Quantum bond vibrations in the anion of tetramethyleneethane, C₆H₈⁻

In a Su–Schrieffer–Heeger model without Coulomb terms, 7 π electrons in all, each of spin ½, move on 6 carbon atoms, bonded along 1–2–3, 2–4–5, 4–6. The one-electron matrix h has −t on each of the 5 bonds, and each t is the coordinate of its own untruncated oscillator, with the potential (t − 1)²/κ and the quantum ω. In units of an unstrained bond's hopping, κ = 0.5 and ω = 0.05. Enclose the ground energy E, counted from the free oscillators' zero-point energy.

Bounds are rounded outwards (lower ones down, upper ones up), and both terms of a bond's energy are rounded so as to lower it. The tables' gaps come from the printed numbers.

At t = 1, det(x + h) = x²(x − 1)(x + 1)(x − 2)(x + 2). The occupied Hückel levels are −2.000, −1.000, 0, 0, the last singly, which give −6.000. A Lewis structure that doubles 2–3, 4–6, at t = 1.5, gives E ≤ −2·2.5 = −5.

At any geometry the electrons' energy is at least −tr|X| + μ, with X = h − μ, and tr|X| ≤ tr(A + XA⁻¹X)/2 for every matrix A > 0. That is quadratic in the t's, so H lies above a set of softened harmonic oscillators. For μ = 0 and a diagonal A, each atom adds −A/2. A bond gains −ct², with c the mean of 1/A on its two atoms, and its ground energy is −c/(1 − κc) + (ω/2)(√(1 − κc) − 1).
A = 1.8, as in McClelland's bound, gives E ≥ −6·0.9 − 5(0.7693 + 0.0038) = −9.2655. Better, take A = 1.4 on the four atoms with one bond and 2.4 on the two atoms with three bonds:
four bonds of type 1–3: c = 95/168, 1 − κc = 241/336, energy −0.7884 − 0.0039
one bond of type 3–3: c = 5/12, 1 − κc = 19/24, energy −0.5264 − 0.0028
So E ≥ −(4·1.4 + 2·2.4)/2 − 4·0.7923 − 1·0.5292 = −8.8984.

From above, relaxing the bonds to t = 1 + κp, with p the bond order, moves the levels to −2.55, −1.41, 0, 0, at an elastic cost of 0.958. From the unrounded levels, that determinant gives E ≤ −6.9517, and mixing in states with one phonon and one electron–hole pair gives E ≤ −6.9595 (20 ms). The tables give upper minus lower bound relative to the upper bound's gain over Hückel, here 0.9595. The choice A = |X|, with μ at the Fermi level, makes the inequality exact at one geometry, but here μ lies on the half-filled level, so |X| is singular. The first two rows are worked above, and the last bound is a separate certificate with a full matrix A.
A | E ≥ | gap
a number | −9.2655 | 240%
by number of bonds | −8.8984 | 202%
optimized (80 ms) | −7.2249 | 28%

The optimized A leaves frequencies of 0.10, 0.10, 0.82, 0.85, 0.89 times ω. Against the determinant it loses 0.2732, 80% of that in the potential's minimum and 20% in zero-point energy, while the phonon admixture gains 0.0078. Uncertified:
bonds | relaxed t | mean t in the lower bound
1–2, 2–3, 4–5, 4–6 | 1.34 | 1.34
2–4 | 1.14 | 1.14

one change | range of relaxed t | E ≥, optimized A | E ≤ | gap
ω = 0.03 | as above | −7.203 | −6.956 | 26%
ω = 0.3 | as above | −7.460 | −6.993 | 47%
ω = 0.5 | as above | −7.612 | −7.015 | 59%
ω = 1 | as above | −7.931 | −7.057 | 83%
κ = 0.1 | 1.03 to 1.07 | −6.269 | −6.191 | 41%
κ = 0.2 | 1.06 to 1.13 | −6.507 | −6.382 | 33%
κ = 0.3 | 1.09 to 1.20 | −6.745 | −6.574 | 30%
κ = 1.2 | 1.29 to 1.82 | −8.956 | −8.316 | 28%
κ = 1.5 | 1.34 to 2.03 | −9.718 | −8.901 | 28%